Quantum bond vibrations in an acyclic C₁₂H₁₄⁻ skeleton

In a Su–Schrieffer–Heeger model without Coulomb terms, 13 π electrons in all, each of spin ½, move on 12 carbon atoms, bonded along 1–2–3–4–5–6–7–8–9–10, 5–12, 6–11. The one-electron matrix h has −t on each of the 11 bonds, and each t is the coordinate of its own untruncated oscillator, with the potential (t − 1)²/κ and the quantum ω. In units of an unstrained bond's hopping, κ = 0.4 and ω = 0.1. Enclose the ground energy E, counted from the free oscillators' zero-point energy.

Bounds are rounded outwards (lower ones down, upper ones up), and both terms of a bond's energy are rounded so as to lower it. The tables' gaps come from the printed numbers.

At t = 1, det(x + h) = (x − 1)(x + 1)(x⁵ − 2x⁴ − 3x³ + 6x² − 1)(x⁵ + 2x⁴ − 3x³ − 6x² + 1). The occupied Hückel levels are −2.139, −1.705, −1.460, −1.000, −0.490, −0.383, 0.383, the last singly, which give −13.971. A Lewis structure that doubles 1–2, 3–4, 5–12, 6–11, 7–8, at t = 1.4, gives E ≤ −5·2.4 = −12.

At any geometry the electrons' energy is at least −tr|X| + μ, with X = h − μ, and tr|X| ≤ tr(A + XA⁻¹X)/2 for every matrix A > 0. That is quadratic in the t's, so H lies above a set of softened harmonic oscillators. For μ = 0 and a diagonal A, each atom adds −A/2. A bond gains −ct², with c the mean of 1/A on its two atoms, and its ground energy is −c/(1 − κc) + (ω/2)(√(1 − κc) − 1).
A = 1.8, as in McClelland's bound, gives E ≥ −12·0.9 − 11(0.7143 + 0.006) = −18.7233. Better, take A = 1.3 on the four atoms with one bond, 1.8 on the six atoms with two bonds and 2.2 on the two atoms with three bonds:
two bonds of type 1–2: c = 155/234, 1 − κc = 86/117, energy −0.9012 − 0.0072
two bonds of type 1–3: c = 175/286, 1 − κc = 108/143, energy −0.8102 − 0.0066
four bonds of type 2–2: c = 5/9, 1 − κc = 7/9, energy −0.7143 − 0.006
two bonds of type 2–3: c = 50/99, 1 − κc = 79/99, energy −0.633 − 0.0054
one bond of type 3–3: c = 5/11, 1 − κc = 9/11, energy −0.5556 − 0.0048
So E ≥ −(4·1.3 + 6·1.8 + 2·2.2)/2 − 2·0.9084 − 2·0.8168 − 4·0.7203 − 2·0.6384 − 1·0.5604 = −18.3688.

From above, relaxing the bonds to t = 1 + κp, with p the bond order, moves the levels to −2.62, −2.15, −1.84, −1.30, −0.70, −0.55, 0.55, at an elastic cost of 1.905. From the unrounded levels, that determinant gives E ≤ −15.859, and mixing in states with one phonon and one electron–hole pair gives E ≤ −15.887 (30 ms). The tables give upper minus lower bound relative to the upper bound's gain over Hückel, here 1.916. The choice A = |X|, with μ at the Fermi level, makes the inequality exact at one geometry, but here μ lies on the half-filled level, so |X| is singular. The first two rows are worked above, and the last bound is a separate certificate with a full matrix A.
A | E ≥ | gap
a number | −18.7233 | 148%
by number of bonds | −18.3688 | 130%
optimized (20 ms) | −16.124 | 12%

The optimized A leaves frequencies of 0.48, 0.50, 0.55, 0.56, 0.67, 0.68, 0.80, 0.84, 0.86, 0.87, 0.89 times ω. Against the determinant it loses 0.265, 37% of that in the potential's minimum and 63% in zero-point energy, while the phonon admixture gains 0.028. Uncertified:
bonds | relaxed t | mean t in the lower bound
1–2, 9–10 | 1.34 | 1.34
2–3, 8–9 | 1.19 | 1.19
3–4, 7–8 | 1.31 | 1.30
4–5, 6–7 | 1.18 | 1.18
5–6 | 1.15 | 1.14
5–12, 6–11 | 1.30 | 1.30

one change | range of relaxed t | E ≥, optimized A | E ≤ | gap
ω = 0.03 | as above | −15.992 | −15.869 | 6.5%
ω = 0.3 | as above | −16.405 | −15.928 | 24%
ω = 0.5 | as above | −16.638 | −15.961 | 34%
ω = 1 | as above | −17.146 | −16.026 | 55%
κ = 0.1 | 1.04 to 1.08 | −14.539 | −14.447 | 19%
κ = 0.2 | 1.08 to 1.17 | −15.071 | −14.926 | 15%
κ = 0.3 | 1.12 to 1.26 | −15.598 | −15.406 | 13%
κ = 1.2 | 1.40 to 2.12 | −20.369 | −19.780 | 10%
κ = 1.5 | 1.46 to 2.42 | −21.996 | −21.266 | 10%